Ground-state bootstrap of a ring of double wells with one diagonal

On the whole of ℝ⁴, with ħ = 1, H = 0.125p_x² + 0.5p_y² + 0.5p_z² + 0.5p_w² + V and
  V = −(x² + y² + z² + w²) + 0.5(x⁴ + y⁴ + z⁴ + w⁴) + 0.25(z − w)⁴ + 0.5[(x − w)² + (x − y)² + (x − z)² + (y − z)²].
Bound the ground energy E₀ on both sides.

Bounds, including derived ones, are rounded outwards (lower ones down, upper ones up). Widths and growth factors come from the printed numbers.

Expanded, V = 0.5x⁴ + 0.5y⁴ + 0.75z⁴ − z³w + 1.5z²w² − zw³ + 0.75w⁴ + 0.5x² − xy − xz − xw − yz − 0.5w². The ground state is invariant under (x, y, z, w) → (−x, −y, −z, −w). The partial derivatives of V are
  V_x = 2x³ + x − y − z − w
  V_y = 2y³ − x − z
  V_z = 3z³ − 3z²w + 3zw² − w³ − x − y
  V_w = −z³ + 3z²w − 3zw² + 3w³ − x − w
Stationarity, ⟨[H, O]⟩ = 0, gives
  O = xp_x: ⟨p_x²⟩ = 8⟨x⁴⟩ + 4⟨x²⟩ − 4⟨xy⟩ − 4⟨xz⟩ − 4⟨xw⟩
  O = yp_y: ⟨p_y²⟩ = 2⟨y⁴⟩ − ⟨xy⟩ − ⟨yz⟩
  O = zp_z: ⟨p_z²⟩ = 3⟨z⁴⟩ − 3⟨z³w⟩ + 3⟨z²w²⟩ − ⟨zw³⟩ − ⟨xz⟩ − ⟨yz⟩
  O = wp_w: ⟨p_w²⟩ = −⟨z³w⟩ + 3⟨z²w²⟩ − 3⟨zw³⟩ + 3⟨w⁴⟩ − ⟨xw⟩ − ⟨w²⟩
  O = 4xp_y − yp_x: −2⟨x³y⟩ + 8⟨xy³⟩ − 4⟨x²⟩ − ⟨xy⟩ − 4⟨xz⟩ + ⟨y²⟩ + ⟨yz⟩ + ⟨yw⟩ = 0
  O = 4xp_z − zp_x: −2⟨x³z⟩ + 12⟨xz³⟩ − 12⟨xz²w⟩ + 12⟨xzw²⟩ − 4⟨xw³⟩ − 4⟨x²⟩ − 4⟨xy⟩ − ⟨xz⟩ + ⟨yz⟩ + ⟨z²⟩ + ⟨zw⟩ = 0
So E₀ = ⟨ε⟩, with ε = 1.5x⁴ + 1.5y⁴ + 2.25z⁴ − 3z³w + 4.5z²w² − 3zw³ + 2.25w⁴ + x² − 2xy − 2xz − 2xw − 2yz − w².

Every state has ⟨O†O⟩ ≥ 0, and the ground state also has ⟨O†[H, O]⟩ ≥ 0, as O cannot lower its energy. For O = ∂_x + W, with a polynomial W, these are ⟨P⟩ ≥ 0 and ⟨N⟩ ≥ 0, where
  P = 4xV_x + W² − W_x, N = ½V_xx − 2WV_x + 0.125W_x² + 0.5W_y² + 0.5W_z² + 0.5W_w², and likewise in the other variables, with their own ⟨p²⟩ from above as the first term of P.

From below:
  O = ∂_x + 2.3x − 0.7y − 0.7z − 0.7w: P₁ = 8x⁴ + 9.29x² − 7.22xy − 7.22xz − 7.22xw + 0.49y² + 0.98yz + 0.98yw + 0.49z² + 0.98zw + 0.49w² − 2.3
  O = ∂_y − 0.7x + 1.3y − 0.4z − 0.1w: P₂ = 2y⁴ + 0.49x² − 2.82xy + 0.56xz + 0.14xw + 1.69y² − 2.04yz − 0.26yw + 0.16z² + 0.08zw + 0.01w² − 1.3
  O = ∂_z − 0.7x − 0.4y + 1.7z − 0.5w: P₃ = 3z⁴ − 3z³w + 3z²w² − zw³ + 0.49x² + 0.56xy − 3.38xz + 0.7xw + 0.16y² − 2.36yz + 0.4yw + 2.89z² − 1.7zw + 0.25w² − 1.7
  O = ∂_w − 0.7x − 0.1y − 0.5z + 1.5w: P₄ = −z³w + 3z²w² − 3zw³ + 3w⁴ + 0.49x² + 0.14xy + 0.7xz − 3.1xw + 0.01y² + 0.1yz − 0.3yw + 0.25z² − 1.5zw + 1.25w² − 1.5
  ε − 0.125P₁ − 0.5P₂ − 0.5P₃ − 0.5P₄ = 0.5x⁴ + 0.5y⁴ + 0.75z⁴ − z³w + 1.5z²w² − zw³ + 0.75w⁴ − 0.89625x² − 0.0375xy − 0.0375xz + 0.0325xw − 0.99125y² + 0.0275yz − 0.0425yw − 1.71125z² + 1.4375zw − 1.81625w² + 2.5375
This is 0.3 plus a sum of squares, whose exact Gram matrix has size 11.
Hence E₀ ≥ 0.3.

From above:
  O = ∂_x + 3.33x − 0.416y − 0.184z − 0.034w: N₅ = −13.32x⁴ + 1.664x³y + 0.736x³z + 0.136x³w − 3.66x² + 7.492xy + 7.028xz + 6.728xw − 0.832y² − 1.2yz − 0.9yw − 0.368z² − 0.436zw − 0.068w² + 1.9901465
  O = ∂_y − 0.416x + 2.03y − 0.187z − 0.177w: N₆ = 1.664xy³ − 8.12y⁴ + 0.748y³z + 0.708y³w − 0.832x² + 4.06xy − 1.206xz − 0.354xw + 3y² + 4.06yz − 0.374z² − 0.354zw + 2.115231
  O = ∂_z − 0.184x − 0.187y + 2.3z − 0.188w: N₇ = 1.104xz³ − 1.104xz²w + 1.104xzw² − 0.368xw³ + 1.122yz³ − 1.122yz²w + 1.122yzw² − 0.374yw³ − 13.8z⁴ + 14.928z³w − 14.928z²w² + 5.728zw³ − 0.376w⁴ − 0.368x² − 0.742xy + 4.6xz − 0.376xw − 0.374y² + 4.6yz − 0.376yw + 4.5z² − 3zw + 1.5w² + 2.6843885
  O = ∂_w − 0.034x − 0.177y − 0.188z + 2.31w: N₈ = −0.068xz³ + 0.204xz²w − 0.204xzw² + 0.204xw³ − 0.354yz³ + 1.062yz²w − 1.062yzw² + 1.062yw³ − 0.376z⁴ + 5.748z³w − 14.988z²w² + 14.988zw³ − 13.86w⁴ − 0.068x² − 0.354xy − 0.376xz + 4.552xw − 0.354yw + 1.5z² − 3.376zw + 9.12w² + 2.201531
  −ε − 0.16N₅ − 0.28N₆ − 0.22N₇ − 0.23N₈ = 0.6312x⁴ − 0.26624x³y − 0.11776x³z − 0.02176x³w − 0.46592xy³ − 0.22724xz³ + 0.19596xz²w − 0.19596xzw² + 0.03404xw³ + 0.7736y⁴ − 0.20944y³z − 0.19824y³w − 0.16542yz³ + 0.00258yz²w − 0.00258yzw² − 0.16198yw³ + 0.87248z⁴ − 1.6062z³w + 2.2314z²w² − 1.7074zw³ + 1.02052w⁴ − 0.08484x² − 0.09086xy + 0.28768xz + 0.0584xw − 0.6246y² + 0.0432yz + 0.30814yw − 1.1714z² + 1.60536zw − 1.41672w² − 2.00760572
This is −3.04 plus a sum of squares, whose exact Gram matrix has size 11.
Hence E₀ ≤ 3.04.

Give weight 1 to x, y, z and w and weight 2 to each momentum. Both conditions, for all O up to a total weight, and stationarity, for products of two such O, form a semidefinite program in the moments. Its least and greatest ⟨H⟩ bound E₀, and its duals are checked exactly. The width between the bounds is relative to the zero-point energy, E₀ − min V ≈ 3.65.

constraints | free moments | lower | upper | width | seconds
⟨V⟩ with position moments only | 45 | −2.0001 | none | — | 0.03
weight 2, without ⟨O†[H, O]⟩ ≥ 0 | 39 | 0.48 | none | — | 0.05
weight 2 (19 operators) | 39 | 0.48 | 2.50 | 0.55 | 0.07
weight 3 (55 operators) | 143 | 1.619 | 1.852 | 0.064 | 2

Trial states give E₀ ≤ 1.86 (Hartree product) and E₀ ≤ 1.651 (20 oscillator states a variable). The bootstrap's upper bound passes the first at weight 3.

With constraints left out at weight 3, each bound's distance from the opposite end of the best interval, [1.619, 1.651], grows by the factor in brackets:

restriction | lower | upper
momenta appear in no product | 1.590 (×1.9) | 2.34 (×3.1)
no O above weight 2 mixes variables | 1.51 (×4.4) | 1.93 (×1.3)
⟨O†O⟩ only to weight 2 | 0.50 (×36) | 2.49 (×3.7)
no O of weight 3 acts on x | 1.44 (×6.6) | 1.87 (×1.1)
no O of weight 3 acts on y | 1.29 (×11) | 1.92 (×1.3)

The same constraints bound other means. The further columns are uncertified.

mean of | certified at weight 3 | a loose optimum at weight 2, without ⟨O†[H, O]⟩ ≥ 0 | Hartree product state
x² | [0.28, 0.62] | 0.8754 | 0.57
y² | [0.41, 0.66] | 1.02 | 0.61
z² | [0.38, 0.64] | 0.91 | 0.59
w² | [0.40, 0.66] | 0.93 | 0.61
xy | [0.13, 0.45] | 0.73 | 0.38
zw | [0.15, 0.43] | 0.68 | 0.35
yw | [0.08, 0.38] | 0.64 | 0.33
x⁴ | [0.23, 0.63] | 0.7664 | 0.56
p_x² | [1.29, 2.04] | 1.13 | 2.06

The loose optimum has ⟨x⁴⟩/⟨x²⟩² = 1.00, as if |x| took a single value, while the true ratio is in [0.5, 8.1]. O = x + 0.13y + 0.13z + 0.13w − 0.23x³ has zero mean, ⟨O[H, O]⟩ ≤ 0.1163 and ⟨O²⟩ ≥ 0.3065, so E₁ − E₀ ≤ 0.380 (diagonalization gives 0.176). The variance of z is at least 0.38, so the dipole sum rule makes its polarizability at least 4 × 0.38² ≥ 0.577.